Which excitation classes a density-matrix bound needs: purine (C₅H₄N₄), (8e, 8o)

The model geometry is planar Cs, with these bond lengths in Å: C1–N1 1.33; C1–N4 1.32; C2–N1 1.32; C2–C3 1.39; C3–N2 1.37; C3–C5 1.42; C4–N2 1.29; C4–N3 1.37; C5–N3 1.36; C5–N4 1.32; C1–H1 1.08; C2–H2 1.08; C4–H3 1.07; N3–H4 1.01. Angles: N3–C5–C3 106°, N4–C5–C3 125°, C2–C3–C5 116°, N2–C3–C5 109°, C1–N4–C5 113°, H4–N3–C5 126°, H2–C2–C3 123°, H3–C4–N3 122°, H1–C1–N4 116°. H is the Coulomb Hamiltonian of 8 electrons in the 8 natural orbitals of a ¹A′ CASSCF/6-31G solution, with 27 inner orbitals (23 a′, 4 a″) kept full. This finite model is defined by its integrals in double precision, and its lower bounds say nothing about the continuum.

Orbitals (Cs labels; main atomic weights):
1 (a′): σ(C5–N3); N3 2p 37%, C5 2s 21%, C5 2p 20%
2 (a′): σ(C3–N2); N2 2p 40%, C3 2p 19%, C3 2s 17%
3 (a′): σ(C3–C5); C3 2p 39%, C5 2p 34%
4 (a″): π(C–C); C3 2p 45%, C5 2p 34%
5 (a″): π*(C3–C5); C5 2p 39%, C3 2p 36%
6 (a′): σ*(C3–C5); C3 2p 28%, C5 2p 24%, C5 2s 22%
7 (a′): σ*(C3–N2); C3 2p 34%, N2 2p 30%, C3 2s 15%
8 (a′): σ*(C5–N3); C5 2p 38%, N3 2p 26%, C5 2s 15%

The determinant Φ with occupations |22220000⟩ lies at −409.2573 hartree. E is H's lowest singlet eigenvalue, in millihartree (mEh) from there, and −E will be called the correlation energy. If operators are sorted by whether each index is filled or empty in Φ, which classes tighten the lower bound?

Energy bounds are rounded outwards (lower ones down, upper ones up). The gaps and percentages that follow come from the printed numbers.

⟨H⟩ is linear in the one- and two-electron density matrices (the moments), so its minimum under conditions that every state obeys is a lower bound, here certified in interval arithmetic. The minimizing moments are called the optimum. With annihilators a, occupations n = a†a and their total N, ⟨B†B⟩ ≥ 0 for any linear combination B of monomials aa (D), a†a† (Q) or a†a (G). For aaa (T1) or a†aa (T2), the three-electron terms cancel in ⟨B†B + BB†⟩ ≥ 0. The moments are spin-invariant, and obey the sum rules ⟨X(N − 8)⟩ = ⟨XS_z⟩ = 0 for X = 1 or a†a.

Full CI (924 ¹A′ functions) gives a state Ψ with the leading weights |22220000⟩ 0.960, |22202000⟩ 0.0088, |22111100⟩ 0.0066, |20220020⟩ 0.0031, |22020200⟩ 0.0027, |02220002⟩ 0.0025 and occupations 1.987, 1.984, 1.977, 1.970, 0.030, 0.020, 0.017, 0.014. Ψ proves E ≤ −78.5682 and is numerically exact, so a lower bound's gap to that is its own slack. DQG gives E ≥ −85.25 in 0.5 s, a gap of 6.6818 mEh, or 8.5% of the correlation energy.

Write o for an annihilator on the filled orbitals 1, 2, 3 and 4, and v for one on the empty 5, 6, 7 and 8. The column Φ has ⟨B†B⟩, or ⟨B†B + BB†⟩, in Φ for a monomial B on distinct spin orbitals. Moments are uncertified. Barring one class of monomials from the B of DQG gives:
class | monomials | Φ | E ≥ without it | factor on the gap
oo (D) | C(8,2) = 28 | 1 | −88.27 | ×1.45
ov (D) | 8×8 = 64 | 0 | −85.66 | ×1.06
vv (D) | C(8,2) = 28 | 0 | −88.44 | ×1.48
o†o† (Q) | C(8,2) = 28 | 0 | −88.14 | ×1.43
o†v† (Q) | 8×8 = 64 | 0 | −85.47 | ×1.03
v†v† (Q) | C(8,2) = 28 | 1 | −88.10 | ×1.43
o†o (G) | 8×8 = 64 | 0 | −117.4 | ×5.81
o†v (G) | 8×8 = 64 | 0 | −344 | ×39.7
v†o (G) | 8×8 = 64 | 1 | −339 | ×39.0
v†v (G) | 8×8 = 64 | 0 | −121.3 | ×6.40

Without vv, the optimum violates D, for example on orbitals 4 [π(C–C)], 5 [π*(C3–C5)] and 7 [σ*(C3–N2)]. Take B₁ = a₄↓a₄↑, B₂ = a₅↓a₅↑ and B₃ = a₇↓a₇↑.
rounded mean of | Ψ | optimum
B₁†B₁ = n₄↑n₄↓ | 0.980 | 0.978
B₂†B₂ = n₅↑n₅↓ | 0.009 | 0.011
B₃†B₃ = n₇↑n₇↓ | 0.007 | 0.008
B₁†B₂ = a†₄↑a†₄↓a₅↓a₅↑ | −0.094 | −0.104
B₁†B₃ = a†₄↑a†₄↓a₇↓a₇↑ | −0.005 | −0.024
B₂†B₃ = a†₅↑a†₅↓a₇↓a₇↑ | 0.001 | −0.007
For B = B₁ + 6B₂ + 4B₃, the last column gives ⟨B†B⟩ = 0.978 + 36×0.011 + 16×0.008 − 12×0.104 − 8×0.024 − 48×0.007 = −0.274, against 0.296 in Ψ.

Without o†o†, the optimum violates Q, for example on orbitals 2 [σ(C3–N2)], 4 [π(C–C)] and 5 [π*(C3–C5)]. Take B₁ = a†₅↑a†₅↓, B₂ = a†₄↑a†₄↓ and B₃ = a†₂↑a†₂↓.
rounded mean of | Ψ | optimum
B₁†B₁ = (1−n₅↑)(1−n₅↓) = 1 − n₅↑ − n₅↓ + n₅↑n₅↓ | 0.980 | 0.979
B₂†B₂ = (1−n₄↑)(1−n₄↓) = 1 − n₄↑ − n₄↓ + n₄↑n₄↓ | 0.009 | 0.010
B₃†B₃ = (1−n₂↑)(1−n₂↓) = 1 − n₂↑ − n₂↓ + n₂↑n₂↓ | 0.004 | 0.004
B₁†B₂ = a₅↓a₅↑a†₄↑a†₄↓ = a†₄↑a†₄↓a₅↓a₅↑ | −0.094 | −0.100
B₁†B₃ = a₅↓a₅↑a†₂↑a†₂↓ = a†₂↑a†₂↓a₅↓a₅↑ | −0.007 | −0.031
B₂†B₃ = a₄↓a₄↑a†₂↑a†₂↓ = a†₂↑a†₂↓a₄↓a₄↑ | 0.001 | −0.007
For B = B₁ + 5B₂ + 4B₃, the last column gives ⟨B†B⟩ = 0.979 + 25×0.010 + 16×0.004 − 10×0.100 − 8×0.031 − 40×0.007 = −0.235, against 0.313 in Ψ.

Without o†v, the optimum violates G, for example on orbitals 2 [σ(C3–N2)], 4 [π(C–C)], 5 [π*(C3–C5)] and 7 [σ*(C3–N2)]. Take B₁ = a†₅↓a₄↓, B₂ = a†₄↑a₅↑ and B₃ = a†₂↑a₇↑.
rounded mean of | Ψ | optimum
B₁†B₁ = n₄↓(1−n₅↓) = n₄↓ − n₄↓n₅↓ | 0.984 | 0.950
B₂†B₂ = (1−n₄↑)n₅↑ = n₅↑ − n₄↑n₅↑ | 0.014 | 0.049
B₃†B₃ = (1−n₂↑)n₇↑ = n₇↑ − n₂↑n₇↑ | 0.005 | 0.045
B₁†B₂ = a†₄↓a₅↓a†₄↑a₅↑ = a†₄↑a†₄↓a₅↓a₅↑ | −0.094 | −0.217
B₁†B₃ = a†₄↓a₅↓a†₂↑a₇↑ = −a†₂↑a†₄↓a₇↑a₅↓ | 0.018 | 0.167
B₂†B₃ = a†₅↑a₄↑a†₂↑a₇↑ = −a†₂↑a†₅↑a₇↑a₄↑ | −0.004 | 0.007
For B = B₁ + 2B₂ − 2B₃, the last column gives ⟨B†B⟩ = 0.950 + 4×0.049 + 4×0.045 − 4×0.217 − 4×0.167 − 8×0.007 = −0.266, against 0.644 in Ψ.

Now add one three-index class to DQG. An eigenvalue is the least value of a condition's mean square over B with coefficients of norm 1, here at the DQG optimum (– if above −10⁻⁵).
class | monomials | Φ | eigenvalue | E ≥ | gap closed
ooo (T1) | C(8,3) = 56 | 1 | – | −85.25 | 0%
oov (T1) | C(8,2)×8 = 224 | 0 | −0.0029 | −81.84 | 51%
ovv (T1) | 8×C(8,2) = 224 | 0 | −0.0028 | −81.85 | 51%
vvv (T1) | C(8,3) = 56 | 1 | – | −85.25 | 0%
o†oo (T2) | 8×C(8,2) = 224 | 0 | −0.00028 | −85.24 | 0.1%
o†ov (T2) | 8×8×8 = 512 | 0 | −0.0025 | −82.49 | 41%
o†vv (T2) | 8×C(8,2) = 224 | 1 | – | −85.25 | 0%
v†oo (T2) | 8×C(8,2) = 224 | 1 | – | −85.25 | 0%
v†ov (T2) | 8×8×8 = 512 | 0 | −0.0028 | −82.09 | 47%
v†vv (T2) | 8×C(8,2) = 224 | 0 | −0.00052 | −85.24 | 0.1%

Within oov, the DQG optimum violates T1, for example on orbitals 2 [σ(C3–N2)], 4 [π(C–C)], 5 [π*(C3–C5)] and 7 [σ*(C3–N2)]. Take B₁ = a₇↑a₄↓a₄↑ and B₂ = a₅↑a₄↑a₂↓ (braces are anticommutators).
rounded mean of | Ψ | DQG
{B₁†, B₁} = n₄↑n₄↓n₇↑ + (1−n₄↑)(1−n₄↓)(1−n₇↑) = 1 − n₄↑ − n₄↓ − n₇↑ + n₄↑n₄↓ + n₄↑n₇↑ + n₄↓n₇↑ | 0.0166 | 0.0157
{B₂†, B₂} = n₂↓n₄↑n₅↑ + (1−n₂↓)(1−n₄↑)(1−n₅↑) | 0.0010 | 0.0007
{B₁†, B₂} = −[n₄↑ + (1−n₄↑)]a†₄↓a†₇↑a₅↑a₂↓ = −a†₄↓a†₇↑a₅↑a₂↓ | −0.0022 | −0.0044
In the last column the cross term's size exceeds the Cauchy–Schwarz limit √(0.0157×0.0007) = 0.0033. For B = B₁ + 3B₂, ⟨B†B + BB†⟩ = 0.0157 + 9×0.0007 − 6×0.0044 = −0.0044, against 0.0124 in Ψ. Alone, this 2×2 block gains next to nothing.

Two classes in the same B also bring their cross terms. The best six of the 21 pairs within T1 or T2:
pair | their separate shares | E ≥ | gap closed
o†oo with v†ov | 0.1% and 47% | −80.564 | 70%
o†ov with v†vv | 41% and 0.1% | −80.65 | 69%
oov with ovv | 51% and 51% | −80.94 | 65%
ooo with ovv | 0% and 51% | −81.07 | 63%
oov with vvv | 51% and 0% | −81.20 | 61%
o†ov with v†ov | 41% and 47% | −81.27 | 60%

Across o†oo and v†ov, the DQG optimum violates T2, for example on orbitals 2 [σ(C3–N2)], 4 [π(C–C)], 5 [π*(C3–C5)] and 7 [σ*(C3–N2)]. Take B₁ = a†₂↓a₄↓a₄↑ and B₂ = a†₇↑a₅↑a₄↑.
rounded mean of | Ψ | DQG
{B₁†, B₁} = (1−n₂↓)n₄↑n₄↓ + n₂↓(1−n₄↑)(1−n₄↓) = n₂↓ − n₂↓n₄↑ − n₂↓n₄↓ + n₄↑n₄↓ | 0.01604 | 0.01594
{B₂†, B₂} = n₄↑n₅↑(1−n₇↑) + (1−n₄↑)(1−n₅↑)n₇↑ | 0.00105 | 0.00078
{B₁†, B₂} = [n₄↑ + (1−n₄↑)]a†₄↓a†₇↑a₅↑a₂↓ = a†₄↓a†₇↑a₅↑a₂↓ | 0.00222 | 0.00436
In the last column the cross term's size exceeds the Cauchy–Schwarz limit √(0.01594×0.00078) = 0.00353. For B = B₁ − 3B₂, ⟨B†B + BB†⟩ = 0.01594 + 9×0.00078 − 6×0.00436 = −0.00320, against 0.01217 in Ψ. Alone, this 2×2 block gains next to nothing.

Across o†ov and v†vv, the DQG optimum violates T2, for example on orbitals 3 [σ(C3–C5)], 4 [π(C–C)], 5 [π*(C3–C5)] and 6 [σ*(C3–C5)]. Take B₁ = a†₃↓a₆↑a₄↑ and B₂ = a†₆↓a₆↑a₅↑.
rounded mean of | Ψ | DQG
{B₁†, B₁} = (1−n₃↓)n₄↑n₆↑ + n₃↓(1−n₄↑)(1−n₆↑) = n₃↓ − n₃↓n₄↑ − n₃↓n₆↑ + n₄↑n₆↑ | 0.0141 | 0.0147
{B₂†, B₂} = n₅↑n₆↑(1−n₆↓) + (1−n₅↑)(1−n₆↑)n₆↓ | 0.0033 | 0.0021
{B₁†, B₂} = [n₆↑ + (1−n₆↑)]a†₄↑a†₆↓a₅↑a₃↓ = a†₄↑a†₆↓a₅↑a₃↓ | −0.0055 | −0.0067
In the last column the cross term's size exceeds the Cauchy–Schwarz limit √(0.0147×0.0021) = 0.0056. For B = B₁ + 2B₂, ⟨B†B + BB†⟩ = 0.0147 + 4×0.0021 − 4×0.0067 = −0.0037, against 0.0053 in Ψ. Alone, this 2×2 block gives E ≥ −85.21, closing 0.6% of the gap.

From the best pair, classes are added according to the eigenvalue that they expose at the last optimum.
added | eigenvalue | spin-adapted operators | E ≥ | gap over −E | DQG gap closed | seconds
o†oo, v†ov | −0.0039 | 280 | −80.564 | 2.5% | 70% | 1.6
o†ov | −0.0012 | 472 | −80.146 | 2.0% | 76% | 3.6
o†vv | −0.00073 | 560 | −79.310 | 0.94% | 89% | 4.5
v†vv | −0.00021 | 648 | −78.942 | 0.48% | 94% | 5.6
v†oo | −0.00005 | 736 | −78.7523 | 0.23% | 97% | 8.2
ooo, oov, ovv, vvv | not calculated | 960 | −78.7523 | 0.23% | 97% | 11

With 29% of the operators, o†oo and v†ov bring 72% of what all of T1 and T2 bring.